One electron in BH₂⁶⁺, with neighbouring nuclei 0.5 bohr apart

Nuclei of charges 1, 5 and 1 are fixed in that order on a line, 0.5 bohr apart. In atomic units and in the continuum, an electron has h = −∇²/2 − Σ Zₖ/rₖ. Bound its lowest level E.

Final and intermediate bounds are rounded outwards (lower ones down, upper ones up), with their coefficients and those of P rounded in the safe direction. Gaps come from the printed bounds.

1. The united atom. With kinetic shares 1/7, 5/7, 1/7, h is an average of atoms of charge 7, so E ≥ −7²/2 = −24.5.

2. One function on each nucleus. With K = (κ² − ∇²)/2, each 1/rₖ is K/κ on e^(−κrₖ) and at most K/(2κ) on its K-orthogonal complement (Coulomb Sturmians). In K's inner product their normalized overlap is S = (1 + κd)e^(−κd) at distance d. So h's nth level is at least −κ²/2 if Σ Zₖ + λₙ ≤ 2κ, where λₙ is the nth largest eigenvalue of SₖₗZₗ.
At κ = 6.05, S is at most 0.1955 (d = 0.5) and 0.0167 (d = 1), and λ₁ is at most the largest row sum with the weights 0.24, 1, 0.24:
nuclei 1 and 3: 1 + (5·0.1955 + 0.24·0.0167)/0.24 ≤ 5.090
nucleus 2: 5 + 0.48·0.1955 ≤ 5.094
As 7 + 5.094 ≤ 2·6.05, E ≥ −6.05²/2 ≥ −18.31.

3. Sharing between pairs of nuclei. Take a charge 1 from each end of 1–2, 2–3, and share the kinetic energy in proportion to charge. That makes h an average of diatomics h′ with charges 7/2 and 7/2, and of atoms of charge 7 with weight 3/7. Let R be a diatomic's length, and r₁ and r₂ the distances to its ends. Put ξ = (r₁ + r₂)/R, η = (r₂ − r₁)/R, x = η² and ψ = (ξ + c)^σ·e^(−pξ)P(x), with σ = 7R/(2p) − 1. Then h′ψ/ψ + 2p²/R² = (GP/P − f)/(2r₁r₂), where y = 1/(ξ + c),
f = σ[2pc + σ + 1 − 2(p(c² − 1) + cσ)y + (σ − 1)(c² − 1)y²] and GP = (1 − x)(p²P − 2P′ − 4xP″) + 4xP′.
By Barta's inequality, P > 0 and GP ≥ P·max f prove that h′ is at least −2p²/R². P comes from the power series, and a polynomial is nonnegative on [0, 1] if its coefficients' running sums are.
R = 0.5, p = 1.35: σ = 3.5/2.7 − 1 ≈ 0.29630, and c = 0.9 gives f ≤ 1.105 − 0.006y + 0.040y² ≤ 1.113 for 0 < y ≤ 1/1.9. P = 1 + 0.35x + 0.04x² has GP − 1.113P = 0.0095 + 0.045825x + 0.190505x² − 0.0729x³, with running sums 0.0095, 0.055325, 0.24583, 0.17293. So h′ ≥ −2·1.35²/0.5² ≥ −14.58.
Hence E ≥ −(3/7)(49/2) − (4/7)·14.58 = −6591/350 ≥ −18.84.

4. A ball around each nucleus. For any vector field F, −∇² ≥ div F − F². Take F outward, of size Z(1 − x²) with x = r/a, in disjoint balls of radius a, and zero outside. In a ball that leaves the potential −W, with W ≤ Z²(1 − x²)²/2 + 2Zx/a + Σ Zₖ/(dₖ − ax), summed over the other nuclei at distances dₖ. That sum is convex, so it lies below its chord. The resulting quartic is convex for x ≥ 0.6, and below that x² − x⁴/2 ≥ 0.82x². Outside the balls the attraction is harmonic, so it peaks on a surface, where it's below W. Hence E ≥ −max W.
Nuclei 1 and 3, a = 0.15: the chord runs from 5/0.5 + 1 = 11 to 5/0.35 + 1/0.85 ≤ 15.47, so
W ≤ 11.5 + 17.81x − x² + x⁴/2 ≤ max(11.5 + 0.6·17.81 − 0.36·0.82, 28.81) = 28.81.
Nucleus 2, a = 0.35: the chord runs from 2/0.5 = 4 to 2/0.15 ≤ 13.34, so
W ≤ 16.5 + 37.92x − 25x² + 25x⁴/2 ≤ max(16.5 + 0.6·37.92 − 0.36·20.5, 41.92) = 41.92.
So E ≥ −41.92.

5. A trial state. Put e^(−s) at nucleus 2, with s = 5r. Its kinetic energy is (1/2)·5², and its potential is 5·v(s), with v = 1/s − (1/s + 1)e^(−2s).
Charge 5 at the centre: v = 1.
Charge 2 at distance 0.5: s = 2.5 and v ≥ 0.39056.
So E ≤ (1/2)·5² − 5·(5 + 2·0.39056) ≤ −16.40.

Result: −18.31 ≤ E ≤ −16.40. Relative to the trial state's total binding, 16.40, the gaps are 49.4% (united atom), 11.6% (Sturmians), 14.9% (pairs of nuclei) and 156% (balls). The nuclei repel by 10/0.5 + 1 = 21, so the total is at least 2.69, above the −25/2 of separated nuclei.

Second case. Nuclei of charges 1, 5 and 1 are fixed in that order on a line, 1.65 bohr apart.

1. The united atom. As in the last case.

2. A ball around each nucleus.
Nuclei 1 and 3, a = 0.495: the chord runs from 5/1.65 + 1/3.3 ≤ 3.334 to 5/1.155 + 1/2.805 ≤ 4.686, so
W ≤ 3.834 + 5.393x − x² + x⁴/2 ≤ max(3.834 + 0.6·5.393 − 0.36·0.82, 8.727) ≤ 8.73.
Nucleus 2, a = 1.155: the chord runs from 2/1.65 ≤ 1.213 to 2/0.495 ≤ 4.041, so
W ≤ 13.713 + 11.49x − 25x² + 25x⁴/2 ≤ max(13.713 + 11.49²/(4·20.5), 12.703) ≤ 15.33.
So E ≥ −15.33.

3. A trial state. Put e^(−s) at nucleus 2, with s = 5r. Its kinetic energy is (1/2)·5², and its potential is 5·v(s), with v = 1/s − (1/s + 1)e^(−2s).
Charge 5 at the centre: v = 1.
Charge 2 at distance 1.65: s = 8.25 and v ≥ 0.12121.
So E ≤ (1/2)·5² − 5·(5 + 2·0.12121) ≤ −13.71.

Result: −15.33 ≤ E ≤ −13.71. Relative to the trial state's total binding, 13.71, the gaps are 78.7% (united atom) and 11.8% (balls). The nuclei repel by 10/1.65 + 1/3.3 ≥ 6.36, so the total is at least −8.97, above the −25/2 of separated nuclei.

Third case. Nuclei of charges 1, 5 and 1 are fixed in that order on a line, 2 bohr apart.

1. The united atom. As in the last case.

2. A ball around each nucleus.
Nuclei 1 and 3, a = 0.6: the chord runs from 5/2 + 1/4 = 2.75 to 5/1.4 + 1/3.4 ≤ 3.866, so
W ≤ 3.25 + 4.450x − x² + x⁴/2 ≤ max(3.25 + 0.6·4.450 − 0.36·0.82, 7.2) = 7.2.
Nucleus 2, a = 1.4: the chord runs from 2/2 = 1 to 2/0.6 ≤ 3.334, so
W ≤ 13.5 + 9.477x − 25x² + 25x⁴/2 ≤ max(13.5 + 9.477²/(4·20.5), 10.477) ≤ 14.60.
So E ≥ −14.6.

3. A trial state. Put e^(−s) at nucleus 2, with s = 5r. Its kinetic energy is (1/2)·5², and its potential is 5·v(s), with v = 1/s − (1/s + 1)e^(−2s).
Charge 5 at the centre: v = 1.
Charge 2 at distance 2: s = 10 and v ≥ 0.099999.
So E ≤ (1/2)·5² − 5·(5 + 2·0.099999) ≤ −13.49.

Result: −14.6 ≤ E ≤ −13.49. Relative to the trial state's total binding, 13.49, the gaps are 81.6% (united atom) and 8.2% (balls). The nuclei repel by 10/2 + 1/4 = 5.25, so the total is at least −9.35, above the −25/2 of separated nuclei.